Enclosing the natural occupation numbers of H₃GeF

H₃GeF has Ge–F in that order along the threefold axis z, and one H in the yz plane. It has Ge–H = 1.54 Å, Ge–F = 1.75 Å and ∠HGeF = 107°. Ĥ is the Coulomb Hamiltonian of 14 electrons (30 more are frozen) in 9 orbitals: 8a₁² 9a₁² 5e⁴ 10a₁² 6e⁴ of Hartree–Fock (RHF) in cc-pVDZ, and the lowest 2 of the 4 virtual combinations closest to the STO-3G space. Its rounded integrals define a finite-basis problem, not the continuum one. Energies are in mEh, with totals counted from E(RHF) = −2176.543 Eh. The Fock levels are 8a₁ −1522 (86% on F), 9a₁ −761 (49% on Ge), 5e −619 (87% on F), 10a₁ −598 (59% on F), 6e −484 (59% on H), 11a₁ 318 (68% on Ge) and 12a₁ 354 (52% on Ge). Percentages are uncertified weights of orbitals on sets of like atoms and, below, of vectors in excitations i → a of the RHF determinant (only the largest are listed).

ψ is the lowest of 302 ¹A′ states (in Cs), and n₁ ≥ … ≥ n₉ are the eigenvalues of its spin-summed one-electron density matrix. Given sharp floors L under its energy and β under the next level, bound them from the energies E and occupations of trial states φ: the normalized Møller–Plesset wavefunctions through a given order. Bounds are rounded outwards. Widths are taken from the printed bounds; other table entries, intermediate steps and diagnostics use unrounded values.

As an exception, sums of occupations come from their rounded bounds. The margin (±) from Weyl's inequality is rounded up.

The second ¹A′ level (46% 5e → 11a₁), rounded down, is β = 432. A verified Cholesky factorization of Ĥ − β plus a rank-one term proves that only ψ lies below it (this step needs the whole matrix, and is not timed below). A converged Temple bound gives L ≈ −20.029. By Eckart, the angle between φ and ψ has sin²θ ≤ (E − L)/(β − L). Half of any orbital's occupation is a probability, sin²α, and no measurement separates two states by more than their angle, so α moves by at most θ. By min–max this holds for each n_k.

Order 1 lies 1.6576 above L, so θ ≤ arcsin √(1.6576/452.029) ≈ 0.06060. Its n₈ = 0.00917 has α = 0.0678, so ψ's lies between 2 sin²(0.0678 − θ) and 2 sin²(0.0678 + θ), in [0.0001, 0.0328]. Its n₇ = 1.99290 has α = 1.5112, so ψ's lies between 2 sin²(1.5112 − θ) and 2, in [1.971, 2]. Weyl's inequality with the trace distance gives only n₈ = 0.0092 ± 0.122, which does not even prove it positive. The last column divides by the uncertified true n₈ = 0.0169.
φ | dimension | ms to find φ | E − L | θ ≤ | true θ (uncertified) | n₇ of φ | of ψ | n₈ of φ | of ψ | width/n₈
RHF | 1 | <0.1 | 20.0 | 0.213 | 0.12 | 2 | [1.911, 2] | 0 | [0, 0.089] | 5.3
order 1 | 76 | 0.2 | 1.66 | 0.0606 | 0.040 | 1.9929 | [1.971, 2] | 0.0092 | [0.0001, 0.0328] | 1.9
order 2 | 302 | 0.2 | 0.232 | 0.0227 | 0.016 | 1.9886 | [1.980, 1.995] | 0.0139 | [0.007, 0.023] | 0.95
order 3 | 302 | 0.3 | 0.0367 | 0.00901 | 0.0065 | 1.9868 | [1.9837, 1.9896] | 0.0157 | [0.0126, 0.0191] | 0.38
order 4 | 302 | 0.3 | 0.00601 | 0.00365 | 0.0026 | 1.9861 | [1.9848, 1.9873] | 0.0164 | [0.0151, 0.0178] | 0.16
order 6 | 302 | 0.5 | 0.000167 | 0.000609 | 0.00043 | 1.9856 | [1.98543, 1.98586] | 0.0168 | [0.01659, 0.01705] | 0.027

With order 6's θ ≤ 0.000609:
occupation | φ's natural orbital | in φ | α | in ψ
n₁ | 89% 8a₁ | 1.99991 | 1.56392 | [1.999887, 1.999922]
n₂, n₃ | 96% 5e | 1.99980 | 1.56076 | [1.999773, 1.999823]
n₄ | 84% 9a₁ | 1.99672 | 1.53032 | [1.99662, 1.99683]
n₅, n₆ | 96% 6e | 1.99537 | 1.52269 | [1.99525, 1.99550]
n₇ | 78% 10a₁ | 1.98565 | 1.48598 | [1.98543, 1.98586]
n₈ | 98% 11a₁ | 0.01682 | 0.09183 | [0.01659, 0.01705]
n₉ | 98% 12a₁ | 0.01056 | 0.07272 | [0.01038, 0.01074]

The weak occupations, from n₈ on, add up to [0.02697, 0.02779], while 14 less the others gives [0.0267, 0.0281]. Provably none lies between 0.02 and 1.98, a common rule for choosing active orbitals. Lowering L by 0.1 would widen n₈ to [0.011, 0.023], by 1 to [0.004, 0.039] and by 10 to [0, 0.113].

Varying Ge–F, with new orbitals, order 6 gives:
Ge–F | E − L | β − L | θ ≤ | n₇ of φ | of ψ | n₈ of φ | of ψ
1.75 Å | 0.000167 | 452 | 0.000609 | 1.9856 (10a₁) | [1.98543, 1.98586] | 0.0168 (11a₁) | [0.01659, 0.01705]
2.00 Å | 0.000682 | 325 | 0.00145 | 1.9734 (10a₁) | [1.9727, 1.9741] | 0.0293 (11a₁) | [0.0286, 0.0301]
2.40 Å | 0.00529 | 183 | 0.00538 | 1.9466 (10a₁) | [1.9431, 1.9501] | 0.0567 (11a₁) | [0.0531, 0.0603]
2.80 Å | 0.0278 | 108 | 0.0161 | 1.9125 (10a₁) | [1.898, 1.926] | 0.0913 (11a₁) | [0.078, 0.106]

So n₈ rises at each step from 1.75 Å to 2.80 Å.